Blume–Emery–Griffiths model on the diamond lattice, with J₁, J₂, K₁, h and D

The infinite diamond lattice has sites (0,0,0), (1,1,1), repeated with periods (2,2,0), (2,0,2) and (0,2,2), with metric R² = x² + y² + z². Each site has a spin S = 0 or ±1, and H = Σ J SᵢSⱼ + Σ K Sᵢ²Sⱼ² + Σ D Sᵢ² − Σ h Sᵢ, counting each pair once, with couplings labelled by symmetry class.

class | R² | example | pairs per site
1 | 3 | (0,0,0) to (1,1,1) | 2
2 | 8 | (0,0,0) to (2,2,0) | 6

Bound the ground-state energy per site, E₀, for (J₁, J₂, K₁, h, D) = (5, 1, 4, 12, 10), (−10, 4, 7, 10, 9) and (5, 2, −5, 5, 1).

With spatial averages M = ⟨S⟩, Q = ⟨S²⟩, C = ⟨SᵢSⱼ⟩ and X = ⟨Sᵢ²Sⱼ²⟩, the energy per site is E = 2J₁C₁ + 6J₂C₂ + 2K₁X₁ − hM + DQ. An inequality that holds in every state of a small cluster can be averaged over all the cluster's symmetry images. That makes it a linear constraint on these moments in any configuration, periodic or not. Below, a, b, c, … are the values on a cluster's sites, in order, and brackets give the classes of their pairs. Each step adds a constraint that the last optimum violates, and minimizes E again. The steps were picked from a wider search, with the final certificate known.

For (5, 1, 4, 12, 10), E = −12M + 10Q + 10C₁ + 6C₂ + 8X₁. Term by term, E ≥ −28 at the moments (M, Q, C₁, C₂, X₁) = (1, 0, −1, −1, 0).
On the site a (0,0,0), the integer N = a has ⟨N⟩ = M and ⟨N²⟩ = Q, so N(N−1) ≥ 0 gives L₁ = −M + Q ≥ 0. It was −1 at the last optimum; now linear programming gives E ≥ −18 at (1, 1, −1, −1, 0).
On (0,0,0), (1,1,1) [in class 1], (a+b)(a+b−1) ≥ 0 gives L₂ = −M + Q + C₁ ≥ 0. It was −1; now E ≥ −8 at (1, 1, 0, −1, 0).
On (0,0,0), (2,2,0) [in class 2], (a+b)(a+b−1) ≥ 0 gives L₃ = −M + Q + C₂ ≥ 0. It was −1; now E ≥ −6 at (0, 1, −1, −1, 0).
On the sites of L₂, ab + a²b² ≥ 0 in all 3² states, so L₄ = C₁ + X₁ ≥ 0. It was −1; now E ≥ −2 at (1, 1, 0, 0, 0).
On the sites of L₂, −a² − b² + a²b² ≥ −1 in all 3² states, so L₅ = 1 − 2Q + X₁ ≥ 0. It was −1; now E ≥ −1 at (1/2, 1/2, 0, 0, 0).
On the equilateral triangle a (2,−2,0), b (0,0,0), c (2,0,2) [all pairs in class 2], (a+b+c−1)(a+b+c−2) ≥ 0 gives L₆ = 2 − 9M + 3Q + 6C₂ ≥ 0. It was −1; now E ≥ −2/3 at (1/3, 1/3, 0, 0, 0).
On the tetrahedron a (0,0,0), b (2,2,0), c (1,1,1), d (2,0,2) [ac, bc, cd in class 1; ab, ad, bd in 2], N = a+b+c+d has ⟨N⟩ = 4M and ⟨N²⟩ = 4Q + 6C₁ + 6C₂, so (N−1)(N−2) ≥ 0 gives L₇ = 1 − 6M + 2Q + 3C₁ + 3C₂ ≥ 0. It was −1/3; now E ≥ −1/2 at (1/4, 1/4, 0, 0, 0).
On the centred tetrahedron a (0,0,0), b (2,2,0), c (1,1,1), d (2,0,2), e (0,2,2) [ac, bc, cd, ce in 1; ab, ad, ae, bd, be, de in 2], N = a+b+2c+d+e has ⟨N⟩ = 6M and ⟨N²⟩ = 8Q + 16C₁ + 12C₂, so (N−1)(N−2) ≥ 0 gives L₈ = 1 − 9M + 4Q + 8C₁ + 6C₂ ≥ 0. It was −1/4; now E ≥ −2/5 at (1/5, 1/5, 0, 0, 0).
The certificate is E + 2/5 = (24/5)L₁ + (18/5)L₃ + (34/5)L₄ + (2/5)L₈ + (6/5)X₁, in which no term is negative. From above, a search of periodic cells suggests S = +1 where 2x + z ≡ 0 mod 5; otherwise S = 0 (10-site cell). Per cell SᵢSⱼ sums to 0 over 20 and 0 over 60 pairs, which matches the optimum, so E₀ = −2/5.
Relative to the ordering energy (a uniformly random configuration’s energy minus this one’s), 92/9 + 2/5 = 478/45, the gap went 260%, 166%, 72%, 53%, 15%, 5.6%, 2.5%, 0.94%, 0, and dropping one constraint reopens it to 5.6% (L₃), 3.8% (L₄) or 0.94% (L₈). Dropping just L₁ costs nothing. For general couplings the multipliers are (2h + 3D − 30J₂)/5 on L₁, (30J₂ − 6h + 6D)/5 on L₃, (10J₁ − 8h + 8D)/5 on L₄, (h − D)/5 on L₈ and (10K₁ + 8h − 10J₁ − 8D)/5 on X₁. Varying D alone, the proof holds for 7 ≤ D ≤ 43/4. Below 7 the structure is beaten by S = +1 where z ≡ 0 mod 3; otherwise S = 0 (6-site cell), with moments (1/3, 1/3, 0, 1/9, 0).

For (−10, 4, 7, 10, 9), E = −10M + 9Q − 20C₁ + 24C₂ + 14X₁. With L₁ to L₈, E ≥ −69/2 at (−1/2, 1/2, 1, −1, 0).
On the sites of L₂, −ab + a²b² ≥ 0 in all 3² states, so L₉ = −C₁ + X₁ ≥ 0. It was −1; now E ≥ −125/6 at (−1/6, 5/6, 1, −1, 1).
On the regular tetrahedron a (0,0,0), b (−2,2,0), c (−2,0,2), d (0,2,2) [all pairs in class 2], N = a+b+c+d has ⟨N⟩ = 4M and ⟨N²⟩ = 4Q + 12C₂, so N(N−1) ≥ 0 gives L₁₀ = −M + Q + 3C₂ ≥ 0. It was −2; now E ≥ −19/3 at (1/3, 1/3, 1, 0, 1).
On the sites of L₁₀, N = a+b+c+d has ⟨N⟩ = 4M and ⟨N²⟩ = 4Q + 12C₂, so (N−1)(N−2) ≥ 0 gives L₁₁ = 1 − 6M + 2Q + 6C₂ ≥ 0. It was −1/3; now E ≥ −25/4 at (1/4, 1/4, 1, 0, 1).
On the sites of L₈, N = a+b−c+d+e has ⟨N⟩ = 3M and ⟨N²⟩ = 5Q − 8C₁ + 12C₂, so N(N−1) ≥ 0 gives L₁₂ = −3M + 5Q − 8C₁ + 12C₂ ≥ 0. It was −15/2; now E ≥ −5/8 at (1/4, 1/4, 1/16, 0, 1/16).
The certificate is E + 5/8 = (1/4)L₁ + 14L₉ + (15/4)L₁₀ + (5/8)L₁₁ + (3/4)L₁₂. Take S = +1 at (0,0,0), (3,3,1); otherwise S = 0, with periods (4,0,0), (0,4,0), (0,0,4) (8-site cell). Per cell SᵢSⱼ sums to 1 over 16 and 0 over 48 pairs, which matches the optimum, so E₀ = −5/8.
Relative to the ordering energy, 110/9 + 5/8 = 925/72, the gap went 264%, 157%, 44%, 44%, 0, and dropping one constraint reopens it to 46% (L₉), 4.2% (L₁₀), 1.9% (L₁₁) or 44% (L₁₂). Dropping just L₁ costs nothing. The simpler choice of S = 0 everywhere has moments (0, 0, 0, 0, 0), so the certificate's nonzero term is L₁₁ = 1, and it lies (5/8)·1 = 5/8 above the lower bound.

For (5, 2, −5, 5, 1), E = −5M + Q + 10C₁ + 12C₂ − 10X₁. With L₁ to L₁₂, E ≥ −156/7 at (−5/7, 1, −1, −4/7, 1).
On (0,0,0), (2,2,0), (1,1,1) [ac, bc in 1; ab in 2], (a+b+c)(a+b+c+1) ≥ 0 gives L₁₃ = 3M + 3Q + 4C₁ + 2C₂ ≥ 0. It was −30/7; now E ≥ −759/43 at (−5/43, 1, −41/86, −16/43, 1).
On the centred tetrahedron a (0,0,0), b (2,2,0), c (1,1,1), d (2,0,2), e (0,2,2), add these lines, whose means follow the arrows:
  4c² + a² + b² + d² + e² → 8Q
  2(ac + bc + cd + ce) → 8C₁
  2(ab + ad + ae + bd + be + de) → 12C₂
  −(a²c² + b²c² + c²d² + c²e²) → −4X₁
Over 3⁵ states the least sum is 0, so L₁₄ = 2Q + 2C₁ + 3C₂ − X₁ ≥ 0. It was −46/43; now E ≥ −439/30 at (4/15, 1, −3/20, −7/30, 1).
On the regular tetrahedron a (0,0,0), b (−2,2,0), c (−2,0,2), d (0,2,2), add:
  −(a + b + c + d) → −4M
  ab + ac + ad + bc + bd + cd → 6C₂
Over 3⁴ states the least sum is −2, so L₁₅ = 1 − 2M + 3C₂ ≥ 0. It was −7/30; now E ≥ −190/13 at (3/13, 1, −3/13, −7/39, 1).
On the sites of L₁₄, add:
  −(a + b + d + e) − 2c → −6M
  4c² + a² + b² + d² + e² → 8Q
  2(ac + bc + cd + ce) → 8C₁
  ab + ad + ae + bd + be + de → 6C₂
  −(a²c² + b²c² + c²d² + c²e²) → −4X₁
Over 3⁵ states the least sum is 0, so L₁₆ = −3M + 4Q + 4C₁ + 3C₂ − 2X₁ ≥ 0. It was −2/13; now E ≥ −72/5 at (1/5, 1, −1/5, −1/5, 1).
The certificate is E + 72/5 = (11/5)L₁₄ + (2/5)L₁₅ + (7/5)L₁₆ + 9(1 − Q) + 5(1 − X₁). Take S = −1 where 2x + z ≡ 0, 2 mod 5; otherwise S = +1 (10-site cell). Per cell SᵢSⱼ sums to −4 over 20 and −12 over 60 pairs, which matches the optimum, so E₀ = −72/5.
Relative to the ordering energy, −34/9 + 72/5 = 478/45, the gap went 74%, 31%, 2.2%, 2.0%, 0, and dropping one constraint reopens it to 19% (L₁₄), 0.94% (L₁₅) or 2.0% (L₁₆). For general couplings the multipliers are (J₁ + 8J₂ − 2h)/5 on L₁₄, (6J₂ + h − 3J₁)/5 on L₁₅, (2J₁ − 4J₂ + h)/5 on L₁₆, 2J₁ − D on (1 − Q) and −J₁ − 2K₁ on (1 − X₁). Varying h alone, the proof holds for 3 ≤ h ≤ 21/2. Below 3 the structure is beaten by S = −1 where x + y − z ≡ 0, 5 mod 8; otherwise S = +1 (4-site cell), with moments (0, 1, −1/2, 0, 1).

The searches whose results were kept took 0.7 s.